Nucleation of superconductivity in a film in a reversing magnetic field

The linearized Ginzburg–Landau operator H = −∂²/∂x² + (−i∂/∂y − A(x))² acts in the continuum strip, with ∂ψ/∂x = ½ψ at x = 0 and ∂ψ/∂x = −½ψ at x = 2. The field B = A′ is 1 for 0 < x < 1 and −2 for 1 < x < 2, and A(0) = 0. Enclose E, the bottom of the spectrum.

Bounds are rounded outwards (lower ones down, upper ones up), and the least values of G and the parabolas' minima are rounded down. Gaps come from the printed numbers.

Here A = x and −2x + 3 in turn. For ψ = e^(iky)f(x), the potential for f is (A − k)², with lowest level E(k).

From above, take f = 3 + 2x − x² on 0 < x < 2.
x | ∫f² | ∫f′² | ∫Af² | ∫A²f²
0 to 1 | 203/15 | 4/3 | 221/30 | 533/105
1 to 2 | 203/15 | 4/3 | 6/5 | 153/35
The best k is ⟨A⟩ ≈ 0.3165, with energy 0.0985 + 0.3490 − 0.1002 + 0.3325 (the last from the boundary), so E ≤ 0.680.

At k = 0.3, for any continuous F, expanding ∫(f′ + Ff)² ≥ 0 bounds E(k) by the least of G = F′ − F² + (A − 0.3)².
x | F | G | least
0 to 0.25 | −0.5 + 0.68x | 0.52 + 0.08x + 0.5376x² | 0.520
0.25 to 0.5 | −0.49 + 0.64x | 0.4899 + 0.0272x + 0.5904x² | 0.533
0.5 to 0.75 | −0.43 + 0.52x | 0.4251 − 0.1528x + 0.7296x² | 0.531
0.75 to 1 | −0.28 + 0.32x | 0.3316 − 0.4208x + 0.8976x² | 0.520
1 to 1.25 | −0.48 + 0.52x | 7.5796 − 10.3008x + 3.7296x² | 0.531
1.25 to 1.5 | −0.53 + 0.56x | 7.5691 − 10.2064x + 3.6864x² | 0.504
1.5 to 1.75 | −0.47 + 0.52x | 7.5891 − 10.3112x + 3.7296x² | 0.513
1.75 to 2 | 0.3 + 0.08x | 7.28 − 10.848x + 3.9936x² | 0.526
The boundary terms have the right sign, as F(0) = −0.5 ≥ −0.5 and F(2) = 0.46 ≤ 0.5, so E(0.3) ≥ 0.504, against an uncertified estimate of 0.666.

A ranges from −1 to 1, and beyond those k the potential only rises. In between, E(k) − k² is a minimum of functions linear in k, so it's concave and lies above its chords. Fine step potentials bound E(k) at each node:
k | E(k) ≥ | parabola below E back to the last node (rounded) | its minimum
−1 | 2.165 | – | –
0.3 | 0.665 | k² − 0.4538k + 0.7112 | 0.659 at 0.23
0.4 | 0.665 | k² − 0.7000k + 0.7850 | 0.662 at 0.35
1 | 1.040 | k² − 0.7750k + 0.8150 | 0.665 at 0.4
The weakest stretch, −1 to 0.3, gives E ≥ 0.659.

Finite elements at k = 0.349 give E ≤ 0.663586. Adding nodes where the bound is weakest, with each E(k) bounded to five places:
nodes | weakest k | lower | gap/max abs(B) | seconds
2 | 0.28 | 0.52 | 0.072 | 0.04
4 | 0.23 | 0.6602 | 0.0017 | 0.07
6 | 0.35 | 0.663492 | 4.7e-5 | 0.1
With 6 nodes, the parabolas stay above the unrounded upper bound outside [0.3, 0.4], so any minimizing k lies there.

At k = 0.349, ⟨x⟩ ≈ 0.93, ⟨(A − k)²⟩ ≈ 0.220 and E″ ≈ 1.7, and the regions hold 0.5586 and 0.4414 of the state (uncertified).